How densely can fermions fill a Landau level with some angular momenta forbidden?

Two species of fermions, in equal numbers, occupy one Landau level of the infinite plane, with magnetic length 1, and m is a pair's relative angular momentum. We bound the greatest filling ν, in particles per flux quantum, at which (a) no like pair has m = 1, and no unlike pair m = 2 or 3; (b) no like pair has m = 1 or 3, and no unlike pair m = 0, 1, 2 or 3; (c) no like pair has m = 1, 3 or 5, and no unlike pair m = 0 or 1.

Ceilings on ν are rounded up, and ratios come from the printed numbers.

A particle has on average aₘ ≥ 0 partners of relative angular momentum m in its own species, and bₘ ≥ 0 in the other. The guiding centres Rⱼ have three nonnegative structure factors s = ⟨|Σⱼσⱼ exp(ik·Rⱼ)|²⟩/N, averaged over angles. In s₊, σ = 1 and the mean density's peak is removed; in s₋, σ = ±1 by species; and in sₓ, σ flips the species. With [f] = ∫s f exp(−x/2) dx, x = k² and Laguerre's Lₘ(x),

aₘ = ν − 2(−1)ᵐ + ([Lₘ]₊ + [Lₘ]₋)/2, bₘ = ν + ([Lₘ]₊ − [Lₘ]₋)/2, [Lₘ]ₓ = (−1)ᵐ(2 − bₘ).

The last relation holds because swapping a pair's labels is, by the statistics, swapping its positions. Likewise aₘ = 0 for even m. A nonnegative function has a nonnegative moment, and adding amplitudes until only ν is left caps ν. Interval arithmetic proves each inequality for all x ≥ 0.

(a) a₁ = b₂ = b₃ = 0. Laughlin's Π(zᵢ − zⱼ)³, with the species apart, reaches ν = 1/3.
W₊ = 0.5825L₀ + 0.2405L₁ + 0.1775L₂ = 1.0005 − 0.5955x + 0.1775x²/2 ≥ 0
W₋ = 0.5765L₀ + 0.2305L₁ + 0.1155L₂ = 0.9225 − 0.4615x + 0.1155x²/2 ≥ 0
Y = 0.006L₀ − 0.01L₁ + 0.005L₂ = 0.001 + 0.005x²/2 ≥ 0

x | 0.5 | 1 | 2 | 4 | 7 | 10 | 15
W₊ | 0.725 | 0.494 | 0.165 | 0.039 | 1.181 | 3.921 | 12.04
W₋ | 0.706 | 0.519 | 0.231 | 0.001 | 0.522 | 2.083 | 6.994
Y | 0.002 | 0.004 | 0.011 | 0.041 | 0.124 | 0.251 | 0.564

So 0 ≤ [W₊]₊ + [W₋]₋ + [Y]ₓ = 2.004 − 2.001ν, and ν ≤ 1.0015.

(b) a₁ = a₃ = b₀ = b₁ = b₂ = b₃ = 0. Halperin's state, with powers 5 (like) and 4 (unlike), reaches ν = 2/9.
W₊ = 0.517L₀ + 0.2595L₁ + 0.1505L₂ + 0.059L₃ + 0.015L₄ − 0.0005L₅ = 1.0005 − 0.795x + 0.4125x²/2 − 0.114x³/6 + 0.0125x⁴/24 + 0.0005x⁵/120 ≥ 0
W₋ = 0.001L₀ − 0.0005L₁ + 0.0005L₂ − 0.001L₃ + 0.001L₄ − 0.0005L₅ = 0.0005 + 0.001x − 0.0015x²/2 + 0.002x³/6 − 0.0015x⁴/24 + 0.0005x⁵/120 ≥ 0
Y = 0.013L₀ − 0.001L₁ + 0.009L₂ − 0.001L₃ + 0.014L₄ = 0.034 − 0.07x + 0.09x²/2 − 0.055x³/6 + 0.014x⁴/24 ≥ 0

x | 0.5 | 1.2 | 2 | 3.1 | 4 | 6.8 | 12.9
W₊ | 0.652 | 0.312 | 0.092 | 0.001 | 0.042 | 0.331 | 0.191
W₋ | 0.001 | 0.001 | 0.001 | 0.002 | 0.002 | 0.004 | 0.362
Y | 0.009 | 0.0002 | 0.010 | 0.030 | 0.037 | 0.004 | 3.095

So 0 ≤ [W₊]₊ + [W₋]₋ + [Y]ₓ + 0.001a₅ = 0.814 − 2.001ν, and ν ≤ 0.4068.

(c) a₁ = a₃ = a₅ = b₀ = b₁ = 0. Halperin's state, with powers 7 (like) and 2 (unlike), reaches ν = 2/9.
W₊ = 0.3825L₀ + 0.239L₁ + 0.165L₂ + 0.1015L₃ + 0.065L₄ + 0.0305L₅ + 0.0165L₆ − 0.0005L₇ = 0.9995 − 1.3815x + 1.4015x²/2 − 0.979x³/6 + 0.4475x⁴/24 − 0.119x⁵/120 + 0.013x⁶/720 + 0.0005x⁷/5040 ≥ 0
W₋ = 0.3395L₀ + 0.211L₁ + 0.164L₂ + 0.1005L₃ + 0.076L₄ + 0.0435L₅ + 0.0205L₆ − 0.0005L₇ = 0.9545 − 1.4815x + 1.6535x²/2 − 1.232x³/6 + 0.5835x⁴/24 − 0.156x⁵/120 + 0.017x⁶/720 + 0.0005x⁷/5040 ≥ 0
Y = 0.002L₀ + 0.001L₂ − 0.001L₃ + 0.001L₄ = 0.003 − 0.003x + 0.004x²/2 − 0.003x³/6 + 0.001x⁴/24 ≥ 0

x | 0.5 | 1 | 1.8 | 2.1 | 4 | 6 | 6.2 | 6.7
W₊ | 0.465 | 0.173 | 0.009 | 0.001 | 0.076 | 0.017 | 0.011 | 0.004
W₋ | 0.396 | 0.117 | 0.0004 | 0.010 | 0.106 | 0.006 | 0.004 | 0.021
Y | 0.002 | 0.002 | 0.002 | 0.002 | 0.002 | 0.003 | 0.004 | 0.006

So 0 ≤ [W₊]₊ + [W₋]₋ + [Y]ₓ + 0.012b₄ + 0.013b₅ + 0.004b₆ + 0.001a₇ = 1.018 − 1.999ν, and ν ≤ 0.5093.

Optimized ceilings on ν follow, first from the pair constraints up to a given m, and last with one group of them left out.

Constraints | (a) | (b) | (c) | Time
m ≤ 3 | 1.0001 | 0.5001 | – | 0.05 s
m ≤ 5 | 0.9895 | 0.4001 | 0.5890 | 0.1 s
m ≤ 7 | 0.9567 | 0.3929 | 0.4964 | 0.1 s
m ≤ 11 | 0.9528 | 0.3779 | 0.4859 | 0.2 s
m ≤ 15 | 0.9527 | 0.3718 | 0.4779 | 0.3 s
m ≤ 19 | 0.9527 | 0.3705 | 0.4752 | 0.5 s
m ≤ 18 without aₘ ≥ 0 | 0.9557 | 0.3758 | 0.4828 | –
m ≤ 19 without bₘ ≥ 0 | 0.9532 | 0.3887 | 0.4753 | –
m ≤ 19 without sₓ ≥ 0 | 0.9535 | 0.3750 | 0.4753 | –

So the greatest filling lies (a) between 1/3 and 0.9527, a ratio of 2.86; (b) between 2/9 and 0.3705, a ratio of 1.67; (c) between 2/9 and 0.4752, a ratio of 2.14. With pair constraints alone, the relaxations' optima begin with these uncertified amplitudes, where 0 means under 0.0005:

m | 0 | 1 | 2 | 3 | 4 | 5 | 6 | 7 | 8 | 9
(a) aₘ | 0 | 0 | 0 | 4.66 | 0 | 1.30 | 0 | 0 | 0 | 2.44
(a) bₘ | 0.51 | 2.45 | 0 | 0 | 0.89 | 1.83 | 1.74 | 0.38 | 1.96 | 0
(b) aₘ | 0 | 0 | 0 | 0 | 0 | 1.83 | 0 | 0 | 0 | 0
(b) bₘ | 0 | 0 | 0 | 0 | 3.31 | 0.92 | 0 | 0 | 0 | 0
(c) aₘ | 0 | 0 | 0 | 0 | 0 | 0 | 0 | 5.51 | 0 | 0.51
(c) bₘ | 0 | 0 | 2.49 | 0.65 | 0 | 0 | 0 | 0.23 | 0.36 | 0.49